Cutting planes from counting electrons and coupling spins: 5 electrons in 5 orbitals of the radical CC=C[CH]N with the three bonds at C2 each 24° out of plane

The radical C₄H₈N (SMILES CC=C[CH]N, with its heavy atoms numbered from the left), with the three bonds at C2 each 24° out of plane. Bond lengths in Å: C3–C4 1.38; C4–H11 1.08. We keep 5 electrons in 5 atom-centred combinations of ROHF/6-31G orbitals of the doublet, and freeze the other 34. They are 1 = sp(C4→H11), 2 = s(H11), 3 = p(C3), 4 = p(C4), 5 = sp(C2).

H = Σ h_pq E_pq + ½ Σ (pq|rs)(E_pq E_rs − δ_qr E_ps), where E_pq = a_p†a_q + b_p†b_q, and a and b annihilate up and down electrons. Our bounds are for this finite model, defined by these rounded integrals, with h_pq = h_qp, (pq|rs) = (qp|rs) = (rs|pq) and all others zero. All energies are in millihartree.
h11 = −2018, h22 = −1622, h33 = −1507, h44 = −1735, h55 = −1293, h12 = −445, h13 = 1, h14 = −1, h15 = 6, h23 = 4, h24 = 8, h25 = 1, h34 = −138, h35 = 114, h45 = 26
(11|11) = 827, (11|22) = 504, (11|33) = 310, (11|44) = 606, (11|55) = 198, (22|22) = 818, (22|33) = 226, (22|44) = 372, (22|55) = 179, (33|33) = 604, (33|44) = 323, (33|55) = 297, (44|44) = 586, (44|55) = 196, (55|55) = 591
(12|12) = 14, (13|13) = 1, (14|14) = 68, (24|24) = 4, (34|34) = 6, (35|35) = 4, (45|45) = 1
(11|12) = 1, (11|13) = −1, (11|14) = −2, (11|25) = −2, (11|34) = −16, (11|45) = −10, (22|12) = 22, (22|14) = −2, (22|23) = 1, (22|24) = −2, (22|25) = −5, (22|34) = −5, (22|35) = −1, (22|45) = −5, (33|12) = −6, (33|14) = −1, (33|15) = 1, (33|23) = 1, (33|25) = −1, (33|34) = −7, (33|35) = 1, (33|45) = −6, (44|12) = −11, (44|14) = −1, (44|25) = −1, (44|34) = −9, (44|45) = −8, (55|14) = −2, (55|15) = 1, (55|24) = −1, (55|25) = 1, (55|34) = −1, (55|35) = 11, (55|45) = −9
(12|34) = 1, (13|14) = −5, (14|15) = −2, (14|23) = 1, (14|24) = 3, (14|45) = 1

How far can a lower bound on the energy E of the lowest doublet be raised by linear inequalities that can be derived by hand, with no new matrix conditions? The variational 2-RDM (two-electron reduced density matrix) lower bound, or bootstrap, is a semidefinite program. Its unknowns are the one- and two-body moments (expectation values), and it minimizes ⟨H⟩ under conditions that the true state meets. The moments that it finds, the minimizer, need not be those of any state. They can be taken real, and averaged over spin rotations. For an open shell, averaging over rotations makes the program smaller but the bound weaker. We start with the sum rules ⟨N⟩ = 5, ⟨E_pq N⟩ = 5⟨E_pq⟩ and ⟨S²⟩ = ¾, and with ⟨O†O⟩ ≥ 0 for every O that removes two electrons (the P condition), adds two (Q) or moves one (G). At each step we try several further conditions, and keep the cheapest that gains at least nine tenths as much as the best.

For orbital 1, say, α1 = a1†a1, β1 = b1†b1, n1 = E11, q1 = n1 − 1, S1 is its spin, and s1 projects on single occupation. A configuration lists the number of electrons in each orbital. The upper bound comes from a trial state, here the lowest doublet eigenvector, at −6019.451. Its main configurations, with their weights rounded down, are 11111 35.1%, 20111 15.6%, 11201 9.7%, 02111 9.6%, 20201 5.2%, 11021 5.1%. Numbers are computed in floating point unless they are called proved. Proved bounds are rounded outwards. Unproved energies and gains can be off by 1 in their last digit, as we round them so that they add up. Working uses the printed numbers, an expectation value given without working uses the unrounded moments, and a 0 may be a small number rounded.

Step 1. P, Q and G give −6024.136, which leaves a gap of 4.685. We show a few of the moments, rounded, in units of 10⁻⁴. We mostly pick ones that differ a lot from the trial state's, or that a test below depends on.
moment | meaning | trial state | minimizer
S1·S2 | spin correlation of sp(C4→H11) and s(H11) | −4323 | −4357
S1·S4 | spin correlation of sp(C4→H11) and p(C4) | 180 | 324
S2·S4 | spin correlation of s(H11) and p(C4) | −192 | −331
S2·S5 | spin correlation of s(H11) and sp(C2) | −51 | 38
S3·S5 | spin correlation of p(C3) and sp(C2) | −1756 | −1968
E53 | an electron from p(C3) to sp(C2) | −4419 | −4551
E41² | a pair from sp(C4→H11) to p(C4) | −77 | −188
Against the trial state, the minimizer changes the terms of H that move no electrons by −7.43. Among the others, it saves most on moving an electron from p(C3) to sp(C2) (−3.25).

To find the numbered tests, we scan thousands of simple inequalities at the minimizer, and pick a few that it breaks, favouring short ones with a large estimated gain. For contrast, we sometimes add one that it meets.

(1) Let T = S1 + S2, the spin of sp(C4→H11) and s(H11), and R = S − T. They must couple to spin ½, so T·S = ½(S² + T² − R²) is 0 if T² = 0, and otherwise has these ranges: T² = ¾, −¼ to ¾; T² = 2, −½ to 1. So T² − T·S ≥ 0.
⟨T·R⟩ = ⟨S1·S3 + S1·S4 + S1·S5 + S2·S3 + S2·S4 + S2·S5⟩ = −205 + 324 + 44 + 202 + (−331) + 38 = 72
With T·S = T² + T·R, ⟨T² − T·S⟩ = ⟨−T·R⟩ = −72, which is impossible. The trial state gives 19.9. Mixing in 72/91.9 ≈ 78% of the trial state would repair it, so alone it can close at most that much of the gap.

(2) X = β1 + β2 + α5 − α1 − α2 takes integer values, so X(X − 1) ≥ 0.
⟨½X(X − 1)⟩ = ⟨α1 + α2 − α1β1 + α1α2 − β1α2 − α1β2 + β1β2 − α1α5 + β1α5 − α2β2 − α2α5 + β2α5⟩ = 5568 + 4430 − 2660 + 3 − 2908 − 2908 + 3 − 3018 + 2989 − 1518 − 2358 + 2332 = −45, which is impossible. The trial state gives 16.1. So alone it can close at most 45/61.1 ≈ 74% of the gap.

A triangle inequality says that the probabilities of an occupation pattern on three spin orbitals and of its opposite have a nonnegative sum.
A condition's cost is its number of Lagrange multipliers: one for an equation or inequality, and r(r + 1)/2 for each spin block with r rows, which makes 1000 for P, Q and G. Its gain is the rise in the bound when we add it and solve again.
condition | cost | gain
(1) alone | 1 | 0.116
(2) alone | 1 | 0.157
(1) for every choice of orbitals | 10 | 0.116
(2) for every choice of orbitals | 30 | 0.157
all triangle inequalities | 240 | 0.313
We keep all triangle inequalities, and the gap falls to 4.372.

Step 2.
moment | meaning | trial state | minimizer
s3 | p(C3) singly occupied | 6446 | 6628
S1·S4 | spin correlation of sp(C4→H11) and p(C4) | 180 | 310
S2·S4 | spin correlation of s(H11) and p(C4) | −192 | −310
E53 | an electron from p(C3) to sp(C2) | −4419 | −4545
E41² | a pair from sp(C4→H11) to p(C4) | −77 | −166

(3) Let F be the part of H on p(C3), p(C4) and sp(C2), with the mean field of electrons outside (1 in orbital 1, 1 in orbital 2), which makes h33 = −971.5, h44 = −793, h55 = −916, h34 = −156.5, h35 = 113 and h45 = 12.
Diagonalizing it for each number of electrons and spin that can occur there, and rounding down to eighths, shows that F is at least: (0, 0) 0, (1, ½) −1117.375, (2, 0) −1847.875, (2, 1) −1732.875, (3, ½) −2132, (3, 3/2) −1875.5, (4, 0) −2004.875, (4, 1) −1838.875, (5, ½) −1385.75, (6, 0) −338.
With X = n3 + n4 + n5 − 3 and T = S3 + S4 + S5, it follows that F ≥ L = −2138 − 78 X + 211 X² + 8 T². This is a subsystem constraint.
As plain numbers, the minimizer has ⟨F⟩ = −2132.49, ⟨X⟩ = −0.0002, ⟨X²⟩ = 0.0009 and ⟨T²⟩ = 0.7493, so ⟨F − L⟩ = −2132.49 + 2138 + 78(−0.0002) − 211(0.0009) − 8(0.7493) ≈ −0.69, which is impossible. The trial state gives 0.8. So alone it can close at most 0.69/1.49 ≈ 46% of the gap.

condition | cost | gain
(3) alone | 1 | 0.226
(2) alone | 1 | 0.000
(2) for every choice of orbitals | 30 | 0.000
The last addition has cut the gain of (2) from 0.157 to 0.000. We keep (3) alone, and the gap falls to 4.146.

Step 3. The unit is now 10⁻⁵.
moment | meaning | trial state | minimizer
s3 | p(C3) singly occupied | 64458 | 66496
q2q4 | excess electrons in s(H11) times excess electrons in p(C4) | 3322 | 4317
S1·S4 | spin correlation of sp(C4→H11) and p(C4) | 1796 | 3352
S3·S5 | spin correlation of p(C3) and sp(C2) | −17561 | −20516
E53 | an electron from p(C3) to sp(C2) | −44194 | −46274

(4) The spin of s(H11) can couple to sp(C4→H11) only while that holds one electron, and S1·S2 is −¾ in a singlet and ¼ in a triplet. So S1·S2 ≥ −¾ s1.
⟨¾ s1 + S1·S2⟩ = ¾(58147) + (−43564) ≈ 46, so it holds. The trial state gives 130.

(5) Let F be the part of H on sp(C4→H11), s(H11) and p(C4), with the mean field of electrons outside (1 in orbital 3, 1 in orbital 5), which makes h11 = −1510.5, h22 = −1217, h44 = −1219.5, h12 = −451, h14 = −4 and h24 = 7.
Diagonalizing it for each number of electrons and spin that can occur there shows that F is at least: (0, 0) 0, (1, ½) −1838.125, (2, 0) −2984.375, (2, 1) −2599.625, (3, ½) −3253, (3, 3/2) −2551, (4, 0) −2966.375, (4, 1) −2539.125, (5, ½) −1759, (6, 0) 93.
With X = n1 + n2 + n4 − 3 and T = S1 + S2 + S4, it follows that F ≥ L = −3333.375 + 9 X + 358 X² + 107 T².
As plain numbers, the minimizer has ⟨F⟩ = −3173.301, ⟨X⟩ = −0.11514, ⟨X²⟩ = 0.29551 and ⟨T²⟩ = 0.52837, so ⟨F − L⟩ = −3173.301 + 3333.375 − 9(−0.11514) − 358(0.29551) − 107(0.52837) ≈ −1.218, which is impossible. The trial state gives 1.89. So alone it can close at most 1.218/3.108 ≈ 39% of the gap.

(6) X = α3 + β3 + β4 + α5 + β5 − 2 takes integer values, so X(X − 1) ≥ 0.
⟨½X(X − 1)⟩ = ⟨3 − 2 α3 − 2 β3 − 2 β4 − 2 α5 − 2 β5 + α3β3 + α3β4 + β3β4 + α3α5 + β3α5 + α3β5 + β3β5 + β4α5 + β4β5 + α5β5⟩ = 300000 − 2(52301) − 2(52301) − 2(44234) − 2(53456) − 2(53456) + 19053 + 30189 + 4027 + 18816 + 32493 + 32493 + 18816 + 18062 + 27148 + 10376 = −23, which is impossible. The trial state gives 31. So alone it can close at most 23/54 ≈ 43% of the gap.

condition | cost | gain
(5) alone | 1 | 0.184
(6) alone | 1 | 0.047
(2) alone | 1 | 0.000
(5) and (6) | 2 | 0.271
(4) for every choice of orbitals | 20 | 0.000
(6) for every choice of orbitals | 30 | 0.047
(2) for every choice of orbitals | 30 | 0.000
We keep (5) and (6), and the gap falls to 3.875.

One more scan finds no promising inequality that differs much from the earlier tests, so we stop.

Erdahl's T1 condition is ⟨O†O + OO†⟩ ≥ 0 for any sum O of products of three annihilators. The three-body terms cancel. T2 is like T1, but for products of a creator followed by two annihilators. T2′ extends T2 by letting each of its two squares add its own single annihilators, on any of the same orbitals, to O.
These three additions cost 243, and close 17% of the gap. Leaving out each addition in turn would lose 0.276, 0.366 and 0.271. For comparison, P, Q and G would leave 0.445 with all of T1 at a cost of 875, or 0.048 with all of T2′ at a cost of 10455. On top of all of T2′, our inequalities would add next to nothing.

For the member of the multiplet with Sz = S, which S₊ annihilates, instead of the average over rotations, P, Q and G alone would cost 2795 and leave an energy gap of 1.803.

For the conditions that we kept, the Lagrange multipliers write H as a constant plus terms with nonnegative expectation values (a sum-of-squares certificate, too long to print). Rounding them and the trial state, checking in exact arithmetic and rounding the result outwards proves −6023.327 ≤ E ≤ −6019.451.
Evaluating the certificate in the trial state shows where the remaining gap is, rounded so as to add up: 0.450 in P, 0.400 in Q, 1.813 in G, 0.041 in all triangle inequalities, 0.507 in (3) and 0.664 in (5) and (6).